Handy–Bessis bounds for a linear rotor in the potential −cos²θ + 50 cos³θ, with M = 0

A linear rigid rotor at an angle θ to a field has H = J² + V, with V = −cos²θ + 50 cos³θ, in units of its rotational constant. Its angular momentum about the field is M = 0, and J is not truncated. Bound the lowest level of this sector, E₀.

Bounds, including derived ones, are rounded outwards (lower ones down, upper ones up). Widths and widening factors come from the printed numbers.

Let z = cos θ, with a prime for d/dz. The lowest state has no node, so μₜ = ∫zᵗψ dz are the moments of a positive measure. For a test function h, (H − E)h = R with
  R = (z² − 1)h″ + 2zh′ + (50z³ − z² − E)h.
At E = E₀, ∫Rψ dz = 0. Taking h = zᵗ gives
  50μₜ₊₃ − μₜ₊₂ + [t(t + 1) − E]μₜ − t(t − 1)μₜ₋₂ = 0
With μ₀ = 1, in terms of E, μ₁ and μ₂,
  μ₃ = 0.02E + 0.02μ₂
  μ₄ = (E − 100μ₁ + 50Eμ₁ + μ₂)/2500
  μ₅ = (5000 + E − 100μ₁ + 50Eμ₁ − 14999μ₂ + 2500Eμ₂)/125000
  μ₆ = (5000 − 29999E + 2500E² + 749900μ₁ + 50Eμ₁ − 44999μ₂ + 5000Eμ₂)/6250000

Their Hankel matrix must be positive, also when weighted by 1 − z². For instance,
  μ₂μ₄ − μ₃² = (−E² − Eμ₂ − 100μ₁μ₂ + 50Eμ₁μ₂)/2500 ≥ 0
Where that fails, some h has R > 0, which the integral above forbids at E₀. At E = −43,
  h = −z³ + 10z² + 16z + 6.6
  h′ = −3z² + 20z + 16
  h″ = −6z + 20
  R = −50z⁶ + 501z⁵ + 790z⁴ + 259z³ + 483.4z² + 726z + 263.8
R is positive for −1 < z < 1. As h > 0 too, the local energy E + R/h exceeds E, and E₀ > −43 (Barta).
At E = −35.6,
  h = −z⁷ + 4z⁵ + 5.8z⁴ + 3.7z³ + 1.5z² + 0.503z + 0.1103
  h′ = −7z⁶ + 20z⁴ + 23.2z³ + 11.1z² + 3z + 0.503
  h″ = −42z⁵ + 80z³ + 69.6z² + 22.2z + 3
  R = −50z¹⁰ + z⁹ + 200z⁸ + 194.4z⁷ + 179.2z⁶ + 375.7z⁵ + 346.13z⁴ + 101.132z³ − 7.3103z² − 3.2872z + 0.92668
R is positive for −1 < z < 1, with minimum 3.2×10⁻⁴ at z ≈ −0.860. Also h > 0, so E₀ > −35.6.
At E = −25,
  h = z³ + 1.4z² + 0.75z + 0.18
  h′ = 3z² + 2.8z + 0.75
  h″ = 6z + 2.8
  R = 50z⁶ + 69z⁵ + 36.1z⁴ + 45.25z³ + 43.22z² + 14.25z + 1.7
R is positive for −1 < z < 1, with minimum 0.067 at z ≈ −0.817. Here h changes sign at z ≈ −0.692. Kept only where h < 0, so that hR < 0, the test function is a trial state of energy below E, so E₀ < −25.
At E = −34.8,
  h = z⁷ + 2z⁶ + 1.3z⁵ − 0.2z³ + 0.06z² + 0.1z + 0.0268
  h′ = 7z⁶ + 12z⁵ + 6.5z⁴ − 0.6z² + 0.12z + 0.1
  h″ = 42z⁵ + 60z⁴ + 26z³ − 1.2z + 0.12
  R = 50z¹⁰ + 99z⁹ + 63z⁸ + 89.5z⁷ + 143.6z⁶ + 45.44z⁵ − 55.06z⁴ − 34.12z³ + 2.4212z² + 4.88z + 0.81264
R is positive for −1 < z < 1, with minimum 8.0×10⁻⁴ at z ≈ −0.931. Here h changes sign at z ≈ −0.487, so E₀ < −34.8.
The table has the best bounds found as more moments are used, each with an exactly checked h. Diagonalization guides the search for E. The interval's width is relative to the first excitation energy in this sector, E₁ − E₀ ≈ 26.4.

moments up to | matrix size | E₀ | width | seconds
z⁴ | 3 | [−51, 1] | 2.0 | 0.04
z⁶ | 4 | [−41, −28] | 0.49 | 0.04
z⁸ | 5 | [−36.7, −33.8] | 0.11 | 0.04
z¹⁰ | 6 | [−35.46, −34.89] | 0.022 | 0.05
z¹² | 7 | [−35.177, −35.092] | 0.0032 | 0.05
z¹⁴ | 8 | [−35.134, −35.1234] | 4.0×10⁻⁴ | 0.06
z¹⁶ | 9 | [−35.1286, −35.12750] | 4.2×10⁻⁵ | 0.07
z²⁰ | 11 | [−35.1279944, −35.1279870] | 2.8×10⁻⁷ | 0.1
z²⁴ | 13 | [−35.1279905, −35.1279903] | 7.6×10⁻⁹ | 0.2

With moments up to z¹⁰: leaving out the matrix weighted by 1 − z² widens the interval to [−71, −34.89], by a factor of 63.

E₀ is concave in the coefficient of z² in V, with slope ⟨z²⟩. The same method gives E₀ ≥ −35.391195 at −1.3 and E₀ ≥ −34.864877 at −0.7. The chords to E₀ ≤ −35.1279903 at −1 put ⟨z²⟩ in [0.87704, 0.87735], and diagonalization gives 0.87720.

Let E* be the lowest level for M = 1. With test functions (1 − z²)^(1/2) h,
  R = (z² − 1)h″ + 4zh′ + (50z³ − z² + 2 − E)h
  50μₜ₊₃ − μₜ₊₂ + [(t + 1)(t + 2) − E]μₜ − t(t − 1)μₜ₋₂ = 0
  μ₃ = −0.04 + 0.02E + 0.02μ₂
  μ₄ = (−2 + E − 300μ₁ + 50Eμ₁ + μ₂)/2500
  μ₅ = (4998 + E − 300μ₁ + 50Eμ₁ − 29999μ₂ + 2500Eμ₂)/125000
At E = −21.3,
  h = −z⁷ + 2z⁵ + 2z⁴ + 0.7z³ + 0.28z² + 0.16z + 0.056
  h′ = −7z⁶ + 10z⁴ + 8z³ + 2.1z² + 0.56z + 0.16
  h″ = −42z⁵ + 40z³ + 24z² + 4.2z + 0.56
  R = −50z¹⁰ + z⁹ + 100z⁸ + 4.7z⁷ + 33z⁶ + 181.9z⁵ + 110.32z⁴ − 8.45z³ − 14.732z² + 0.168z + 0.7448
R is positive for −1 < z < 1, with minimum 0.0031 at z ≈ −0.756. Also h > 0, so E* > −21.3.
At E = −19.2,
  h = z⁷ + z⁶ − 0.4z⁴ + 0.08z² + 0.05z + 0.013
  h′ = 7z⁶ + 6z⁵ − 1.6z³ + 0.16z + 0.05
  h″ = 42z⁵ + 30z⁴ − 4.8z² + 0.16
  R = 50z¹⁰ + 49z⁹ − z⁸ + 71.2z⁷ + 75.6z⁶ − 38z⁵ − 47.26z⁴ + 0.6z³ + 7.283z² + 1.26z + 0.1156
R is positive for −1 < z < 1, with minimum 0.0075 at z ≈ −0.594. Here h changes sign at z ≈ −0.361, so E* < −19.2.
Moments up to z²⁴ put E* in [−19.9816336, −19.9816335], and E* − E₀ in [15.1463567, 15.1463570].